N-representability conditions beyond T1 and T2: H₆⁻ as a regular octahedron with edges of 1.15 Å

H₆⁻, as a regular octahedron (1 opposite 3, 2 opposite 4) with edges of 1.15 Å. We keep all 7 electrons, in 6 atom-centred combinations of ROHF/STO-6G orbitals of the doublet. They are 1 = s(H1), 2 = s(H2), 3 = s(H3), 4 = s(H4), 5 = s(H5), 6 = s(H6).

H = Σ h_pq E_pq + ½ Σ (pq|rs)(E_pq E_rs − δ_qr E_ps), where E_pq = a_p†a_q + b_p†b_q, and a and b annihilate up and down electrons. Our bounds are for this finite model, defined by these rounded integrals, with h_pq = h_qp, (pq|rs) = (qp|rs) = (rs|pq) and all others zero. Repulsion integrals under 2 were replaced by their mean field. All energies are in millihartree.
h11 = −2339, h22 = −2338, h33 = −2339, h44 = −2338, h55 = −2338, h66 = −2338, h12 = −172, h13 = 63, h14 = −172, h15 = −172, h16 = −172, h23 = −172, h24 = 61, h25 = −171, h26 = −171, h34 = −172, h35 = −172, h36 = −172, h45 = −171, h46 = −171, h56 = 61
(11|11) = 884, (11|22) = 403, (11|33) = 290, (11|44) = 403, (11|55) = 403, (11|66) = 403, (22|22) = 884, (22|33) = 403, (22|44) = 290, (22|55) = 403, (22|66) = 403, (33|33) = 884, (33|44) = 403, (33|55) = 403, (33|66) = 403, (44|44) = 884, (44|55) = 403, (44|66) = 403, (55|55) = 884, (55|66) = 290, (66|66) = 884
(12|12) = 6, (14|14) = 6, (15|15) = 6, (16|16) = 6, (23|23) = 6, (25|25) = 6, (26|26) = 6, (34|34) = 6, (35|35) = 6, (36|36) = 6, (45|45) = 6, (46|46) = 6
(11|13) = 9, (11|23) = −2, (11|25) = 5, (11|26) = 5, (11|34) = −2, (11|35) = −2, (11|36) = −2, (11|45) = 5, (11|46) = 5, (22|14) = −2, (22|15) = 5, (22|16) = 5, (22|24) = 9, (22|34) = −2, (22|35) = 5, (22|36) = 5, (22|45) = −2, (22|46) = −2, (33|12) = −2, (33|13) = 9, (33|14) = −2, (33|15) = −2, (33|16) = −2, (33|25) = 5, (33|26) = 5, (33|45) = 5, (33|46) = 5, (44|12) = −2, (44|15) = 5, (44|16) = 5, (44|23) = −2, (44|24) = 9, (44|25) = −2, (44|26) = −2, (44|35) = 5, (44|36) = 5, (55|12) = 5, (55|14) = 5, (55|16) = −2, (55|23) = 5, (55|26) = −2, (55|34) = 5, (55|36) = −2, (55|46) = −2, (55|56) = 9, (66|12) = 5, (66|14) = 5, (66|15) = −2, (66|23) = 5, (66|25) = −2, (66|34) = 5, (66|35) = −2, (66|45) = −2, (66|56) = 9

We want a narrow window on the energy E of the lowest doublet. What should we reach for if even the three-index conditions T1 and T2 aren't enough? The variational 2-RDM (two-electron reduced density matrix) lower bound, or bootstrap, is a semidefinite program. Its unknowns are the one- and two-body moments (expectation values), and it minimizes ⟨H⟩ under conditions that the true state meets. The moments that it finds, the minimizer, need not be those of any state. They can be taken real, and averaged over spin rotations. For an open shell, averaging over rotations makes the program smaller but the bound weaker. We start with the sum rules ⟨N⟩ = 7, ⟨E_pq N⟩ = 7⟨E_pq⟩ and ⟨S²⟩ = ¾, and with ⟨O†O⟩ ≥ 0 for every O that removes two electrons (the P condition), adds two (Q) or moves one (G). Once we have added the three-index conditions, we set a target for the gap. At each step we try several further conditions, and keep the cheapest that meets the target, or else the cheapest that gains at least nine tenths as much as the best.

For orbital 1, say, n1 = E11, q1 = n1 − 1, and S1 is its spin. A configuration lists the number of electrons in each orbital. The upper bound comes from a trial state, here an equal mixture of the two degenerate lowest doublet eigenvectors, at −9056.115. Its main configurations, with their weights rounded down, are 211111 9.2%, 112111 9.2%, 121111 6.4%, 111211 6.4%, 111121 6.4%, 111112 6.4%. Numbers are computed in floating point unless they are called proved. Proved bounds are rounded outwards. Unproved energies and gains can be off by 1 in their last digit, as we round them so that they add up. Working uses the printed numbers, an expectation value given without working uses the unrounded moments, and a 0 may be a small number rounded.

P, Q and G give −9129.782, which leaves a gap of 73.667. We show a few of the moments, rounded, in units of 10⁻³. We mostly pick ones that differ a lot from the trial state's.
moment | meaning | trial state | minimizer
q1 | excess electrons in s(H1) | 305 | 175
q3 | excess electrons in s(H3) | 305 | 175
S1·S3 | spin correlation of s(H1) and s(H3) | −275 | −174
S2·S4 | spin correlation of s(H2) and s(H4) | −79 | −164
S5·S6 | spin correlation of s(H5) and s(H6) | −79 | −164
E42 | an electron from s(H2) to s(H4) | −364 | −429
E65 | an electron from s(H5) to s(H6) | −364 | −429
Against the trial state, the minimizer changes the terms of H that move no electrons by −110.25. Among the others, it saves most on moving an electron from s(H2) to s(H4) (−10.65), then an electron from s(H5) to s(H6) (−10.65).

Erdahl's T1 condition is ⟨O†O + OO†⟩ ≥ 0 for any sum O of products of three annihilators. The three-body terms cancel. T2 is like T1, but for products of a creator followed by two annihilators. The negative eigenvalues of the whole T1 matrix, over spin orbitals, add up to −1009 in those units, with most weight on products of the orbitals 124 (5%), 156 (5%), 234 (5%) and 356 (5%). Those of T2 add up to −2895, led by 2†56 (1%), 4†56 (1%), 5†24 (1%) and 6†24 (1%).

T2′ extends T2 by letting each of its two squares add its own single annihilators, on any of the same orbitals, to O.
Adding all of T1, which costs 2695, leaves 35.290. Adding all of T2′ as well, which costs 30201, leaves 9.018.

Step 1. Together they give −9065.133, which leaves a gap of 9.018. We set a target of 0.4. The unit is now 10⁻⁴.
moment | meaning | trial state | minimizer
q1 | excess electrons in s(H1) | 3049 | 1904
q3 | excess electrons in s(H3) | 3049 | 1904
S1·S3 | spin correlation of s(H1) and s(H3) | −2748 | −1647
E42 | an electron from s(H2) to s(H4) | −3639 | −4269
E65 | an electron from s(H5) to s(H6) | −3639 | −4269
Against the trial state, the minimizer changes the terms of H that move no electrons by −24.14. Among the others, it saves most on moving an electron from s(H2) to s(H4) (−9.93), then an electron from s(H5) to s(H6) (−9.93).

We can ask that a few orbitals have a positive reduced density matrix, with only the electron numbers and spins that the other orbitals can complete. Its higher moments are new unknowns, shared with any other condition on those orbitals. Three-positivity is ⟨O†O⟩ ≥ 0 for every O with terms of degree one and three, with the three-body moments as new unknowns.
A condition's cost is its number of Lagrange multipliers: one for an equation or inequality, and r(r + 1)/2 for each spin block with r rows, which makes 2034 for P, Q and G. Its least eigenvalue is that of its matrix at the current minimizer, in the moments' units, with a row for each distinct product of operators. Its gain is the rise in the bound when we add it and solve again. A density matrix has a row for each allowed state. Higher moments are chosen to make the least eigenvalue as large as possible, even where kept conditions share them.
To search for good orbitals for a type and size of condition, we find its least eigenvalue on up to 20 sets, and try those where it is lowest.
condition | cost | least eigenvalue | gain
density matrix of {4,5,6} | 104 | −1.2 | 0.085
density matrix of {1,2,3,4} | 846 | −1.2 | 3.350
density matrix of {1,3,5,6} | 846 | −1.2 | 3.350
density matrix of {2,4,5,6} | 846 | −1.3 | 3.881
density matrices of all triples | 2080 | −1.2 | 0.269
three-positivity on {2,4,5,6} | 5732 | −17 | 1.198
three-positivity on {1,2,4,5,6} | 21330 | −21 | 2.084
three-positivity on {2,3,4,5,6} | 21330 | −21 | 2.084
We keep the density matrix of {2,4,5,6}, and the gap falls to 5.137.

Step 2.
moment | meaning | trial state | minimizer
q1 | excess electrons in s(H1) | 3049 | 1515
q3 | excess electrons in s(H3) | 3049 | 1515
S1·S3 | spin correlation of s(H1) and s(H3) | −2748 | −1240
E42 | an electron from s(H2) to s(H4) | −3639 | −4545
E65 | an electron from s(H5) to s(H6) | −3639 | −4545

The Brillouin conditions are ⟨[H, E_pq]⟩ = 0, which holds in any eigenstate.
condition | cost | least eigenvalue | gain
Brillouin conditions | 15 | – | 0.001
density matrix of {1,3,4} | 104 | −0.11 | 0.001
density matrix of {1,2,3,4} | 846 | −1.1 | 1.658
density matrix of {1,3,4,6} | 846 | −0.32 | 0.047
density matrix of {1,3,5,6} | 846 | −1.1 | 1.658
three-positivity on {1,2,3,4} | 5732 | −9.7 | 0.361
three-positivity on {1,2,3,4,5} | 21330 | −13 | 0.829
three-positivity on {1,2,3,4,6} | 21330 | −13 | 0.829
We keep the density matrix of {1,2,3,4}, and the gap falls to 3.479.

Step 3.
moment | meaning | trial state | minimizer
q2 | excess electrons in s(H2) | 976 | 1998
S1·S3 | spin correlation of s(H1) and s(H3) | −2748 | −1667
S2·S4 | spin correlation of s(H2) and s(H4) | −793 | −1806
E42 | an electron from s(H2) to s(H4) | −3639 | −4883
E51 | an electron from s(H1) to s(H5) | 3076 | 3161

condition | cost | least eigenvalue | gain
density matrix of {2,3,5} | 104 | 1.3 | 0.000
density matrix of {1,3,5,6} | 846 | −1.1 | 1.703
density matrix of {2,3,5,6} | 846 | 0.22 | 0.000
density matrix of {3,4,5,6} | 846 | 0.22 | 0.000
three-positivity on {1,3,5,6} | 5732 | −18 | 0.759
three-positivity on {1,2,3,5,6} | 21330 | −20 | 1.116
three-positivity on {1,3,4,5,6} | 21330 | −20 | 1.116
We keep the density matrix of {1,3,5,6}, and the gap falls to 1.776.

We stop here, as the program now has too many unknowns.

These three additions cost 2538, and fall short of the target. Leaving out each addition in turn would lose 2.195, 1.703 and 1.703. With our additions but without T2′, the gap would be 10.264. For the member of the multiplet with Sz = S, which S₊ annihilates, instead of the average over rotations, P, Q, G, T1 and T2′ alone would leave 4.384.

For the conditions that we kept, the Lagrange multipliers write H as a constant plus terms with nonnegative expectation values (a sum-of-squares certificate, too long to print). Rounding them and the trial state, checking in exact arithmetic and rounding the result outwards proves −9057.891 ≤ E ≤ −9056.114.
Evaluating the certificate in the trial state shows where the remaining gap is, rounded so as to add up: 0.479 in Q, 0.741 in all of T2′, 0.205 in the density matrix of {2,4,5,6}, 0.175 in the density matrix of {1,2,3,4} and 0.176 in the density matrix of {1,3,5,6}. The other conditions have under 0.001 each.